Bose–Hubbard model on the chain with third neighbours at filling 3/2

Each site of the infinite chain with third neighbours (short bonds join i to i + 1, and long bonds i to i + 3) holds any number of bosons, n = b†b. A site has 2 short bonds and 2 long bonds.
H = −Σ_short K_ij − ¼ Σ_long K_ij + Σ u_i, with K_ij = b_i†b_j + h.c. and u = (3/2)n(n − 1).
Bound e, the lowest energy per site at mean density ⟨n⟩ = 3/2.

Bounds and percentage ranges are rounded outwards (lower ends down, upper ends up). Gaps and other percentages come from the printed numbers.

Anderson's bound writes H as a sum of overlapping cluster Hamiltonians h, each at least its lowest level. A chemical potential handles the density: replacing u by v = u − 0.3n shifts e by −0.45. Each h conserves N = Σ n, so small N can be diagonalized (levels at or near the minimum are rounded down, to certified floors). For the tail of large N, h is bounded by a sum of one-site floors, since ±K_ij ≤ n_i + n_j.
A short bond has h = −K₁₂ + 0.4(v₁ + v₂). On |2, 1⟩, |3, 0⟩ (symmetrized) it is [−1.16, −√3; −√3, 3.24]. For N = 0…4 the lowest levels are 0, −1.12, −1.728, −1.7601, −1.214. For whole n the floor is 0.6n² − 1.72n ≥ n − 3.04 on each end, so h ≥ N − 6.08, which is at least −1.08 from N = 5 on.
A long bond has 1/4 times the h of a short bond.
So e ≥ 0.45 − 1.7601 − 0.4401 ≥ −1.751.

For the star of bonds around a site, let h be 0.59u − 0.8n at the centre, plus the mean of 0.34u − 0.25n − K over its 2 short neighbours, plus the mean of 0.07u − 0.03n − 0.25K over its 2 long neighbours. For N = 0…11 the lowest levels are 0, −1.264, −1.968, −2.433, −2.709, −2.874, −2.975, −3.0243, −3.0243, −2.977, −2.884, −2.746, and none is below −2.564 from there to N = 16. For whole n the floor is 0.885n² − 2.935n ≥ 0.3n − 2.93 on the centre, 0.255n² − 0.88n ≥ 0.3n − 1.34 on each of 2 tips and 0.0525n² − 0.1925n ≥ 0.3n − 1.15 on each of 2 tips, so h ≥ 0.3N − 7.91, which is at least −2.81 from N = 17 on. The stars add up to H with u replaced by u − 1.08n, so e ≥ 1.62 − 3.0243 ≥ −1.405.

Trial states bound e from above. The best Gutzwiller product of one-site states that was found has probabilities P(0), P(1), … ≈ 0.091, 0.433, 0.371, 0.095, 0.010, <0.001, … with |⟨b⟩| = 1.16. From its unrounded amplitudes, on-site energy 2.1524 and hopping −3.3372 give e ≤ −1.184. Products of clusters of 2 sites, holding 1/2 of the short bonds, give −1.219. Matrix-product states of bond dimension 2, 4, 8 and 12 give −1.280, −1.297, −1.301 and −1.301.

In the table, a cluster's bonds first have equal weights within a class, each with its share of its ends. Then each u, n and bond gets its own weight. The chemical potential is optimized for every entry. Sectors up to the listed N are certified one by one, on symmetric states, which hold the lowest level by Perron–Frobenius. Two 4-rings on one bond include any other bond among their sites. Reweighting the two 4-rings on one bond stalled, so that entry repeats the equal weights' bound. Gaps from the reweighted bounds to −1.301 are relative to T = 3.37, the size of the hopping energy in the matrix-product state.
clusters | sites | N ≤ | states in the largest sector | e ≥ (equal) | e ≥ (reweighted) | gap | seconds
bonds | 2, 2 | 24 | 13 | −1.751 | −1.751 | 13% | 0.1
4-rings | 4, 4 | 10 | 146 | −1.475 | −1.464 | 4.8% | 0.3
4 consecutive sites | 4 | 10 | 146 | −1.464 | −1.464 | 4.8% | 0.1
stars | 5 | 16 | 1485 | −1.410 | −1.405 | 3.1% | 1
5 consecutive sites | 5 | 13 | 1204 | −1.398 | −1.396 | 2.8% | 0.6
two 4-rings on one bond | 6, 6 | 23 | 98280 | −1.398 | −1.398 | 2.9% | 360
6 consecutive sites | 6 | 18 | 16852 | −1.385 | −1.376 | 2.2% | 3
7 consecutive sites | 7 | 21 | 148148 | −1.361 | −1.352 | 1.5% | 58

Once averaged over the lattice's symmetries, a state has the same ⟨n⟩, ⟨u⟩ and ⟨K⟩ throughout each class, and reweighting exploits that. The optimum of the equally weighted 7 consecutive sites has these uncertified averages:
part | averages | its best share of the class's u or K
α: 2 sites of degree 2 | ⟨n⟩ = 1.50, ⟨u⟩ = 2.008 | 0.08
β: 2 sites of degree 3 | ⟨n⟩ = 1.50, ⟨u⟩ = 2.064 | 0.23
γ: 1 site of degree 4 | ⟨n⟩ = 1.50, ⟨u⟩ = 2.057 | 0.28
δ: 2 sites of degree 3 | ⟨n⟩ = 1.50, ⟨u⟩ = 2.047 | 0.41
2 short bonds α–β | ⟨K⟩ = 2.78 | 0.13
2 long bonds α–γ | ⟨K⟩ = 2.64 | 0.50
2 short bonds β–δ | ⟨K⟩ = 2.74 | 0.33
2 long bonds β–δ | ⟨K⟩ = 2.62 | 0.50
2 short bonds δ–γ | ⟨K⟩ = 2.73 | 0.54
After reweighting, ⟨u⟩ = 2.052 on sites, ⟨K⟩ = 2.74 on short bonds and ⟨K⟩ = 2.65 on long bonds. Leaving the weights of n, of u or of the bonds unoptimized gives −1.356, −1.360 or −1.360. With all weights free, also making equivalent sites agree on every P(n) up to n = 5 adds nothing visible. At the reweighted optimum (−1.352) the 7-site cluster has N = 10 and 11 with weights 0.50 and 0.50, and P(n) ≈ 0.080, 0.439, 0.390, 0.085, 0.006, <0.001, … on a site of degree 4, against 0.082, 0.438, 0.386, 0.087, 0.007, <0.001, … in the matrix-product state. Thus −1.352 ≤ e ≤ −1.301, and the Gutzwiller bound is too high by 3.4% to 5.0% of T.

With the hopping scaled by s, using reweighted 5 consecutive sites:
s | e ≥ | Gutzwiller e ≤ | its largest |⟨b⟩|
1/4 | 0.961 | 1.051 | 0.96
1/2 | 0.246 | 0.393 | 1.07
3/4 | −0.553 | −0.368 | 1.13
5/4 | −2.263 | −2.032 | 1.17
3/2 | −3.147 | −2.899 | 1.18
2 | −4.944 | −4.672 | 1.20
As e is concave in s, the true hopping energy at s = 1 is at least (−4.944 + 1.301)/1 = −3.643 and at most (−1.301 − 0.246)/0.5 = −3.094.